Weighted Anderson clusters for the spin-(½, ½, 1, ½) Heisenberg chain of corner-sharing pentagons

Each cell n ∈ ℤ has spins aₙ, bₙ, cₙ and dₙ of lengths ½, ½, 1 and ½ (ħ = 1), and

H = Σₙ [aₙ·bₙ + bₙ·dₙ + dₙ·aₙ₊₁ + 1.5 (aₙ·cₙ + cₙ·aₙ₊₁)].

Bound the ground-state energy per cell, e, by sharing each coupling among its copies in a finite cluster, equally and then optimally.

Gaps come from the printed, rounded bounds.

If the translates of K add up to H, then e is at least K's lowest level. All bounds are verified and rounded outwards. On the consecutive sites a₁, b₁, c₁, d₁, a₂ (written a₁…a₂), equal shares give

K = a₁·b₁ + b₁·d₁ + d₁·a₂ + (3/2) (a₁·c₁ + c₁·a₂).

For total spin 0, with a₁ + b₁ and a₁ + b₁ + c₁ of lengths (1, 0), (0, 1) or (1, 1), the matrix is [[−2, −1/4, −√2], [−1/4, −2, −√2], [−√2, −√2, −5/4]]. The sectors of K begin at −(7 + 2√17)/4 ≈ −3.812 for total spin 0 (3 multiplets), −3.083 for 1 (6), −1.073 for 2 (4) and 2.25 for 3 (1). So e ≥ −3.812.

On a₁…c₂, equal shares give

K = (1/2) (a₁·b₁ + a₂·b₂) + b₁·d₁ + d₁·a₂ + (3/4) (a₁·c₁ + a₂·c₂) + (3/2) c₁·a₂.

The sectors of K begin at −3.155 for total spin ½ (19 multiplets), −3.3144 for 3/2 (24), −2.659 for 5/2 (16), −1.412 for 7/2 (6) and 2.25 for 9/2 (1). So e ≥ −3.315.

The lowest multiplet has ⟨a₁·b₁⟩ = 0.01 and ⟨a₂·b₂⟩ = −0.20; ⟨a₁·c₁⟩ = −0.97 and ⟨a₂·c₂⟩ = −0.51. To first order, moving part of a positive coupling to a copy with a higher mean raises the level. Optimizing and rounding gives

K = 0.75 a₁·b₁ + 0.25 a₂·b₂ + b₁·d₁ + d₁·a₂ + 0.25 a₁·c₁ + 1.25 a₂·c₂ + 1.5 c₁·a₂.

The sectors of K begin at −3.028 for total spin ½, −3.126 for 3/2, −3.072 for 5/2, −1.797 for 7/2 and 2.25 for 9/2. So e ≥ −3.126. This cluster's −3.121 in the table below uses the shares before rounding.

Matrix-product states of bond dimension χ give e ≤ −2.576 (χ = 2), −2.986 (χ = 4), −2.996 (χ = 8) and −2.998 (χ = 16 to 48). For 12 of the 25 clusters tried, picked by their results, the table has the lower bound with equal shares, that level's total spin, and the bound with optimized shares. A gap is the distance to −2.998 as a fraction of |e| ≈ 2.998.

cluster | spins | states | equal shares | total spin | gap | optimized | gap | time
a₁…a₂ | 5 | 48 | −3.812 | 0 | 27% | −3.812 | 27% | 0.01 s
b₁…c₂ | 6 | 144 | −3.291 | 2 | 9.8% | −3.291 | 9.8% | 0.02 s
d₁…b₃ | 7 | 192 | −3.837 | 1 | 28% | −3.801 | 27% | 0.04 s
a₁…c₂ | 7 | 288 | −3.315 | 3/2 | 11% | −3.121 | 4.1% | 0.05 s
b₁…d₂ | 7 | 288 | −3.219 | 3/2 | 7.4% | −3.219 | 7.4% | 0.01 s
c₁…a₃ | 7 | 288 | −3.315 | 3/2 | 11% | −3.121 | 4.1% | 0.05 s
a₁…d₂ | 8 | 576 | −3.281 | 1 | 9.4% | −3.103 | 3.5% | 0.07 s
a₁…a₃ | 9 | 1152 | −3.355 | ½ | 12% | −3.070 | 2.4% | 0.1 s
a₁…b₃ | 10 | 2304 | −3.391 | 1 | 13% | −3.070 | 2.4% | 0.3 s
b₁…c₃ | 10 | 3456 | −3.149 | 5/2 | 5.0% | −3.073 | 2.5% | 0.3 s
a₁…c₃ | 11 | 6912 | −3.214 | 2 | 7.2% | −3.046 | 1.6% | 0.8 s
a₁…d₃ | 12 | 13824 | −3.180 | 3/2 | 6.1% | −3.044 | 1.5% | 2 s

So −3.044 ≤ e ≤ −2.998. The lower bound comes from the row a₁…d₃, by a separate certificate that is not printed. Optimized, a₁…c₂ already beats the −3.149 of ten spins with equal shares. The cluster d₁…b₃, which cuts b₁·d₁, c₁·a₂ on the left and b₃·d₃, a₃·c₃ on the right, leaves an optimized gap of 0.803, which is 6.5 times the 0.123 of a₁…c₂, which cuts d₀·a₁, c₀·a₁ on the left and b₂·d₂, c₂·a₃ on the right. On a₁…a₃ optimizing gains 0.285. With the rest kept equal, reweighting aₙ·bₙ, bₙ·dₙ and dₙ·aₙ₊₁ alone recovers 0.1% of the unrounded gain; aₙ·cₙ and cₙ·aₙ₊₁ alone, 84% (separate gains need not add up).

On a₁…d₃, the rounded shares below, listed from left to right, prove e ≥ −3.050. This cluster's −3.044 in the table above uses the shares before rounding. At the optimum, some state of the lowest level gives all copies of a term one mean. The means are uncertified.

term | copies' means at equal shares | new shares | common mean at the optimum | trial state
aₙ·bₙ | −0.02, −0.03, −0.13 | 0.31, 0.58, 0.11 | −0.096 | −0.071
bₙ·dₙ | −0.72, −0.70, −0.71 | 0.5, 0.4, 0.1 | −0.715 | −0.729
dₙ·aₙ₊₁ | −0.11, −0.15 | 0.54, 0.46 | −0.073 | −0.071
aₙ·cₙ | −0.98, −0.49, −0.62 | 0.07, 0.95, 0.48 | −0.713 | −0.709
cₙ·aₙ₊₁ | −0.84, −0.80 | 0.88, 0.62 | −0.727 | −0.709

Periodic rings have the uncertified energies per cell −3.0464 for 2 cells (below [−3.044, −2.998]) and −3.0036 for 3 (inside).

With coupling J on aₙ·cₙ and cₙ·aₙ₊₁, the cluster a₁…c₂ has these rounded best shares. The upper bounds use χ ≤ 16.

J | equal-share bound | shares of aₙ·bₙ | aₙ·cₙ | e ≥ | e ≤
0.375 | −1.631 | 0.66, 0.34 | 0.2, 0.175 | −1.584 | −1.483
0.75 | −2.153 | 0.75, 0.25 | 0.25, 0.5 | −2.050 | −1.954
2.25 | −4.511 | 0.75, 0.25 | 0.25, 2 | −4.234 | −4.069
3 | −5.717 | 0.75, 0.25 | 0.25, 2.75 | −5.350 | −5.149